Local energies for the Ising model in a tilted field on a tetrahedron

The bonds ⟨ij⟩ are 1–2, 1–3, 1–4, 2–3, 2–4, 3–4. With Pauli matrices, H = Σ J ZᵢZⱼ − Σ h Xᵢ − Σ b Zᵢ. Enclose the lowest eigenvalue E₀ for
  (a) J = −2; h = 3; b = 1
  (b) J = −1; h = 4; b = 2

Bounds are rounded outwards (lower ones down, upper ones up). Percentages come from the rounded numbers as printed.

(a) No off-diagonal element is positive, so by Perron–Frobenius some ground state is nonnegative and has every symmetry. Up to the site permutations (1 2 3 4) and (1 2), the amplitudes (with their weights) are ψ₁ on ↑↑↑↑ (1), ψ₂ on ↓↑↑↑ (4), ψ₃ on ↓↓↑↑ (6), ψ₄ on ↓↓↓↑ (4), ψ₅ on ↓↓↓↓ (1). The weight w counts the configurations that share an amplitude. H is symmetric for the squared norm Σ wψ², and ⟨H⟩ = Σ wψ(Hψ)/Σ wψ². On the amplitudes, H acts as
  (Hψ)₁ = −16ψ₁ − 12ψ₂
  (Hψ)₂ = −3ψ₁ − 2ψ₂ − 9ψ₃
  (Hψ)₃ = −6ψ₂ + 4ψ₃ − 6ψ₄
  (Hψ)₄ = −9ψ₃ + 2ψ₄ − 3ψ₅
  (Hψ)₅ = −12ψ₄ − 8ψ₅
The row sums are −28, −14, −8, −10, −20, so E₀ ≥ −28 (Gershgorin).

For any positive ψ, the lowest level is a weighted average of the entry-by-entry ratios Hψ/ψ, as the overlap of ψ with that nonnegative ground state shows. So the least ratio is a lower bound (Barta), while ⟨H⟩ is an upper bound. ψ = (3, 1, 1, 1, 1) gives Hψ = (−60, −20, −8, −10, −20), with ratios −20, −20, −8, −10, −20. The least gives E₀ ≥ −20, and ⟨H⟩ = (−180 − 80 − 48 − 40 − 20)/(9 + 4 + 6 + 4 + 1) = −46/3 ≤ −15.3333.

ψ = (8, 2, 1, 1, 2) gives Hψ = (−152, −37, −14, −13, −28), with ratios −19, −18.5, −14, −13, −14. The least gives E₀ ≥ −19, and ⟨H⟩ = (−1216 − 296 − 84 − 52 − 56)/(64 + 16 + 6 + 4 + 4) = −852/47 ≤ −18.1276.

ψ = (68, 15, 5, 3, 4) gives Hψ = (−1268, −279, −88, −51, −68), with ratios of about −18.65, −18.6, −17.6, −17, −17. The least gives E₀ ≥ −317/17 ≥ −18.6471, and ⟨H⟩ = (−86224 − 16740 − 2640 − 612 − 272)/(4624 + 900 + 150 + 36 + 16) ≤ −18.5972.

Hence −18.6471 ≤ E₀ ≤ −18.5972, a gap of 1.9% of the trial energy's depth below the best unsymmetrized configuration (at −16). Numerically (uncertified) E₀ ≈ −18.6032, so the lower bound has 88% of the slack.

(b) Now
  (Hψ)₁ = −14ψ₁ − 16ψ₂
  (Hψ)₂ = −4ψ₁ − 4ψ₂ − 12ψ₃
  (Hψ)₃ = −8ψ₂ + 2ψ₃ − 8ψ₄
  (Hψ)₄ = −12ψ₃ + 4ψ₄ − 4ψ₅
  (Hψ)₅ = −16ψ₄ + 2ψ₅
The row sums are −30, −20, −14, −12, −14, so E₀ ≥ −30.

ψ = (4, 2, 1, 1, 1) gives Hψ = (−88, −36, −22, −12, −14), with ratios −22, −18, −22, −12, −14. The least gives E₀ ≥ −22, and ⟨H⟩ = (−352 − 288 − 132 − 48 − 14)/(16 + 16 + 6 + 4 + 1) = −834/43 ≤ −19.3953.

ψ = (15, 6, 3, 2, 2) gives Hψ = (−306, −120, −58, −36, −28), with ratios of about −20.4, −20, −19.33, −18, −14. The least gives E₀ ≥ −102/5 = −20.4, and ⟨H⟩ = (−4590 − 2880 − 1044 − 288 − 56)/(225 + 144 + 54 + 16 + 4) = −8858/443 ≤ −19.9954.

ψ = (68, 26, 12, 7, 6) gives Hψ = (−1368, −520, −240, −140, −100), with ratios of about −20.12, −20, −20, −20, −16.67. The least gives E₀ ≥ −342/17 ≥ −20.1177, and ⟨H⟩ = (−93024 − 54080 − 17280 − 3920 − 600)/(4624 + 2704 + 864 + 196 + 36) ≤ −20.0503.

Hence −20.1177 ≤ E₀ ≤ −20.0503, a gap of 1.1% of the trial energy's depth below the best unsymmetrized configuration (at −14). Numerically E₀ ≈ −20.0535, so the lower bound has 95% of the slack.